Four neutrons in the 0i13/2 shell with an attraction in J = 12 pairs alone: bounds on the lowest I = 0 level

Four neutrons occupy one j = 13/2 orbit, a finite basis of 14 states. In MeV,
H = −n₁₂,
where n_J counts the pairs of angular momentum J = 0, 2, …, 12. The lowest level thus has as many J = 12 pairs as its quantum numbers permit. Bound E, the lowest of the two levels with total spin I = 0.

Bounds are rounded outwards (lower ones down, upper ones up), and the certificate's collected terms down. Gaps and percentages come from the printed numbers.

⟨H⟩ depends only on the mean n_J ≥ 0, so minimizing it under any conditions that every state obeys bounds E from below. There are 4·3/2 = 6 pairs, so E ≥ 6·(−1) = −6. Written as a sum over pairs, I² fixes X = 6 n₂ + 20 n₄ + 42 n₆ + 72 n₈ + 110 n₁₀ + 156 n₁₂ at I(I + 1) + 4·2·j(j + 1) = 390. These sum rules give −2.500, at n₀ = 7/2 and n₁₂ = 5/2.

The square of the rank-k multipole operator (k = 2, …, 13) can't be negative. Recoupled into pairs, it is G_k = 4 + 2 Σ R_k(J) n_J ≥ 0, with R_k(J) = −14{13/2 13/2 J; 13/2 13/2 k} (a 6j symbol). With v particles unpaired (the seniority), the quasi-spin Casimir gives n₀ = (4 − v)(12 − v)/28. The levels divide into 1 with v = 0 and 1 with v = 4, so n₀ ≤ 12/7.

Of these 13 inequalities the minimum violates seven. Each step imposes the violated one that raises the bound most. Only the closest runners-up are named, and bounds come from the unrounded minima.
1. G₃ = 4 − (48620 n₀ + 31603 n₂ + 2105 n₄ − 19994 n₆ − 16654 n₈ + 10725 n₁₀ + 17303 n₁₂)/24310 is −4.78 there. Imposing G₃ ≥ 0 gives E ≥ −2.166, at n₂ ≈ 1.75, n₄ ≈ 2.08 and n₁₂ ≈ 2.17. In its place, G₁₃ (which was −3.0) would give −2.264, G₅ (which was −5.0) would give −2.375 and n₀ ≤ 12/7 would give −2.429.
Now all 13 hold. For a certificate, subtract the conditions with rounded multipliers, collect terms, and give all 6 pairs the lowest coefficient:
H ≥ H − 0.0806 G₃ + 0.00698 (X − 390)
≥ −3.0446 + 0.1612 n₀ + 0.1466 n₂ + 0.1465 n₄ + 0.2268 n₆ + 0.4473 n₈ + 0.8033 n₁₀ + 0.1462 n₁₂
≥ −3.0446 + 6·0.1462 ≥ −2.168. The unrounded certificate, which isn't printed, proves the stronger −2.166.
Leaving out one group at a time, the linear program falls to −2.429 without the odd-rank G_k, and can spare seniority or the even-rank G_k.

Trial states in this sector bound E from above. The one of seniority 0, with n_J ≈ 1.71, 0.24, 0.43, 0.62, 0.81, 1.00, 1.19, gives E ≤ −1.190. One of greatest G₂, with n_J ≈ 1.15, 0.002, 1.98, 0.79, 0.07, 0.02, 1.99, gives E ≤ −1.988. The best I = 0 vector in 55 determinants (30 ms), with n_J ≈ 1.02, 0.01, 2.16, 0.78, 0.03, 0.0001, 2.00, gives E ≤ −2.000. The best vector's excess of 0.168 MeV over −2.168 comes from the certificate's terms (multiplier times value in the unrounded state), led by 0.0806·0.989 for G₃ (47%), 0.0806·0.775 for n₆ (37%), 0.015·1.02 for n₀ (9%) and 0.3011·0.0285 for n₈ (5%). The other 2% is rounding and smaller terms.

For O of the form a†a†a† (T1) or a†a†a (T2), the three-body terms of O†O + OO† ≥ 0 cancel, which leaves 34 matrix conditions on the n_J, of size ≤ 7. Step 1 violates ten, above all T2 at rank 19/2. That one implies −53 n₀ − 38 n₂ + 100 n₆ + 84 n₈ + 46 n₁₀ − 3 n₁₂ ≥ 0, where step 1 has −73, and this cut alone gives −2.083. With all 34, a minimum (uncertified) has n_J ≈ 1.16, 0.03, 2.03, 0.75, 0.00, 0.00, 2.04.
conditions | E ≥ | gap | time
sum rules | −2.500 | 50% | <1 ms
linear program | −2.166 | 17% | 1 ms
+ T1 | −2.166 | 17% | 20 ms
+ T2 | −2.038 | 3.8% | 60 ms
Gaps to the upper bound are shares of the 1 MeV spread of the pair energies. So −2.038 ≤ E ≤ −2.000 MeV, with the lower bound from the T2 row, whose own certificate isn't printed.

Adding ⟨H⟩ ≤ −2 and extremizing each n_J encloses its mean in the true lowest state.
J | linear program | + T1, T2
0 | 0.00 to 1.69 | 0.00 to 1.39
2 | 0.00 to 2.75 | 0.00 to 1.53
4 | 0.00 to 3.90 | 0.89 to 2.59
6 | 0.00 to 1.66 | 0.51 to 1.25
8 | 0.00 to 0.56 | 0.00 to 0.17
10 | 0.00 to 0.26 | 0.00 to 0.07
12 | 2.00 to 2.17 | 2.00 to 2.04
An average state has n₄ = 54/91, so the lowest one has at least 1.4 times as many J = 4 pairs.